A nonomino in the magnetic field B = 2.5

· · ■ ·
■ ■ ■ ■
■ ■ ■ ·
■ · · ·

These unit squares have the origin at the picture's lower left corner. Bound the lowest eigenvalue λ₁ of the continuum (−i∇ − A)², with curl A = B and hard walls.

Bounds, including that on |A|, are rounded outwards (lower ones down, upper ones up). Percentages come from the printed bounds.

The flux is 2.5×9/2π = 3.58 quanta. Take A = B(0.1x − 0.5y + 0.9, 0.5x − 0.1y − 0.7).

hull corner | A/B | squared
(0, 3) | (−0.6, −1) | 1.36
(0, 0) | (0.9, −0.7) | 1.3
(1, 0) | (1, −0.2) | 1.04
(3, 1) | (0.7, 0.7) | 0.98
(4, 2) | (0.3, 1.1) | 1.3
(4, 3) | (−0.2, 1) | 1.04
(3, 4) | (−0.8, 0.4) | 0.8
(2, 4) | (−0.9, −0.1) | 0.82

So |A| ≤ 1.17B, and by the triangle inequality no √λₙ moves faster than 1.17 per unit of B. If the bound so carried for level n exceeds Ritz value n − 1, Lehmann–Goerisch restores tight lower bounds below n. Each step thus spends at least one level. At B = 0, where Lehmann–Goerisch starts the chain from Liu's bound on a higher level, 3.3050 ≤ λ₁ ≤ 3.3053. Each row carries one bound to the next field, checks it against the Ritz value below it, and encloses λ₁ there.

at the old B | new B | carried bound | Ritz | λ₁
λ₃₀ ≥ 53.45 | 0.06 | (√53.45 − 0.0702)² ≥ 52.42 | λ₂₉ ≤ 49.48 | 3.305 to 3.306
λ₂₇ ≥ 48.76 | 0.08 | (√48.76 − 0.0234)² ≥ 48.43 | λ₂₆ ≤ 46.59 | 3.305 to 3.306
λ₂₅ ≥ 45.48 | 0.1 | (√45.48 − 0.0234)² ≥ 45.16 | λ₂₄ ≤ 43.87 | 3.305 to 3.307
λ₂₃ ≥ 42.58 | 0.12 | (√42.58 − 0.0234)² ≥ 42.27 | λ₂₂ ≤ 41.80 | 3.306 to 3.307
λ₂₂ ≥ 41.06 | 0.14 | (√41.06 − 0.0234)² ≥ 40.76 | λ₂₁ ≤ 39.96 | 3.306 to 3.308
λ₂₁ ≥ 39.46 | 0.16 | (√39.46 − 0.0234)² ≥ 39.16 | λ₂₀ ≤ 38.32 | 3.307 to 3.308
λ₁₉ ≥ 37.71 | 0.24 | (√37.71 − 0.0936)² ≥ 36.56 | λ₁₈ ≤ 35.95 | 3.310 to 3.311
λ₁₈ ≥ 35.62 | 0.4 | (√35.62 − 0.1872)² ≥ 33.42 | λ₁₇ ≤ 33.01 | 3.320 to 3.321
λ₁₇ ≥ 32.78 | 0.46 | (√32.78 − 0.0702)² ≥ 31.98 | λ₁₆ ≤ 31.44 | 3.325 to 3.326
λ₁₆ ≥ 31.17 | 0.6 | (√31.17 − 0.1638)² ≥ 29.36 | λ₁₅ ≤ 29.13 | 3.339 to 3.340
λ₁₅ ≥ 28.87 | 0.64 | (√28.87 − 0.0468)² ≥ 28.36 | λ₁₄ ≤ 27.90 | 3.343 to 3.345
λ₁₄ ≥ 27.73 | 0.88 | (√27.73 − 0.2808)² ≥ 24.85 | λ₁₃ ≤ 24.47 | 3.378 to 3.379
λ₁₂ ≥ 24.19 | 1 | (√24.19 − 0.1404)² ≥ 22.82 | λ₁₁ ≤ 22.56 | 3.399 to 3.401
λ₁₁ ≥ 22.40 | 1.12 | (√22.40 − 0.1404)² ≥ 21.09 | λ₁₀ ≤ 20.94 | 3.423 to 3.425
λ₁₀ ≥ 20.86 | 1.38 | (√20.86 − 0.3042)² ≥ 18.17 | λ₉ ≤ 18.08 | 3.484 to 3.486
λ₉ ≥ 17.98 | 1.48 | (√17.98 − 0.117)² ≥ 17.00 | λ₈ ≤ 16.91 | 3.511 to 3.513
λ₈ ≥ 16.85 | 1.66 | (√16.85 − 0.2106)² ≥ 15.16 | λ₇ ≤ 14.98 | 3.564 to 3.565
λ₇ ≥ 14.91 | 1.82 | (√14.91 − 0.1872)² ≥ 13.49 | λ₆ ≤ 13.35 | 3.616 to 3.617
λ₅ ≥ 12.89 | 2.08 | (√12.89 − 0.3042)² ≥ 10.79 | λ₄ ≤ 10.63 | 3.709 to 3.711
λ₄ ≥ 10.56 | 2.32 | (√10.56 − 0.2808)² ≥ 8.813 | λ₃ ≤ 8.595 | 3.806 to 3.807
λ₃ ≥ 8.543 | 2.5 | (√8.543 − 0.2106)² ≥ 7.356 | λ₂ ≤ 5.824 | 3.88463 to 3.88520

After 21 steps with 1571 quintic functions (17 s), 3.88463 ≤ λ₁ ≤ 3.88520, a width of 0.098% of the magnetic shift, which is about 3.88520 − 3.3050 = 0.5802. Also 5.819 ≤ λ₂ ≤ 5.824. The Landau bound λ₁ ≥ B reaches 64% of λ₁, and the diamagnetic bound, which is the field-free 3.3050, reaches 85%. Uncertified, the field-free state has the position covariance C ≈ [0.359, 0.048; 0.048, 0.155], so its shift B² det C/tr C ≈ 0.649 in the best linear gauge is 1.12 times the true one.